Onsager's bound for 40 ions in an anisotropic harmonic trap

40 classical point ions move in three dimensions: 20 of kind A (charge q = 1) and 20 of kind B (charge q = 6). A pair at distance r has the energy qq′/r, and the trap gives each particle q(x² + 4y² + 9z²)/2. Enclose the lowest energy E₀.

Bounds are rounded outwards (lower ones down, upper ones up), and the balanced spring constants down. Gaps come from the printed bounds, and shares of the gap are rounded so that they add up.

Onsager's idea is to smear each charge over a ball of radius a. By Newton's theorem that can only lower the repulsions, and it adds the self-energy 3q²/(5a). The result is a charged fluid, whose energy is convex in its density, so it can't lie below the fluid's equilibrium.

The fluid. A uniform ellipsoid with charge Q = 140 cancels the trap if its semi-axes have the product 3Q/14 = 30 and its depolarizing factors are 1/14, 2/7 and 9/14. The semi-axes X, Y, Z = 7.87227, 2.86655, 1.32942 balance spring constants of 0.99999, 3.99999, 8.99999, just below the true ones, which keeps the bound valid. Its energy is 0.9Q² R_F(X², Y², Z²) = 17640 × 0.2636838 ≈ 4651.38, with Carlson's elliptic integral.

Smearing also raises a particle's trap energy by (7/5)qa². The two costs are least at a³ = (3/14)q, when the ball has the fluid's density, and then total 0.9q²/a. The table uses the unrounded a.
kind | a | cost each | cost in all
A | 0.5984 | 1.50399 | 30.08
B | 1.0874 | 29.79638 | 595.93
Subtracting 626.01 gives E₀ ≥ 4025.37.

The best of 300 numerical descents gives 4025.37 ≤ E₀ ≤ 4035.02. Smearing adds 29.81 to each of its second moments Σqx², which the table compares with the fluid's.
axis | fluid's edge | farthest particle | fluid's moment | crystal's | smeared crystal's
x | 7.87 | 6.52 | 1735 | 1701 | 1731
y | 2.87 | 2.38 | 230.1 | 199.9 | 229.7
z | 1.33 | 0.92 | 49.49 | 20.99 | 50.80

Overlapping balls account for 11.6% of the gap (uncertified, from unrounded values): 17 AA pairs within 1.20, the closest at 0.96 (0.2%); 57 AB pairs within 1.69, the closest at 1.40 (1.0%) and 38 BB pairs within 2.17, the closest at 1.73 (10.4%). The rest is the smeared crystal's energy above the fluid's. Relative to the correlation energy, 616.4, by which the crystal undercuts the 4651.38 of the fluid, the gap is 1.6%. Other shapes, each at its best size, do no better:
smearing | lower bound | gap
hollow spheres | 3994.1 | 6.6%
Gaussian clouds | 4004.1 | 5.0%
balls of one radius, 1.042 | 4012.4 | 3.7%

By the virial theorem the trap holds a third of E₀, so in any ground state its energy is between 1341.79 and 1345.01.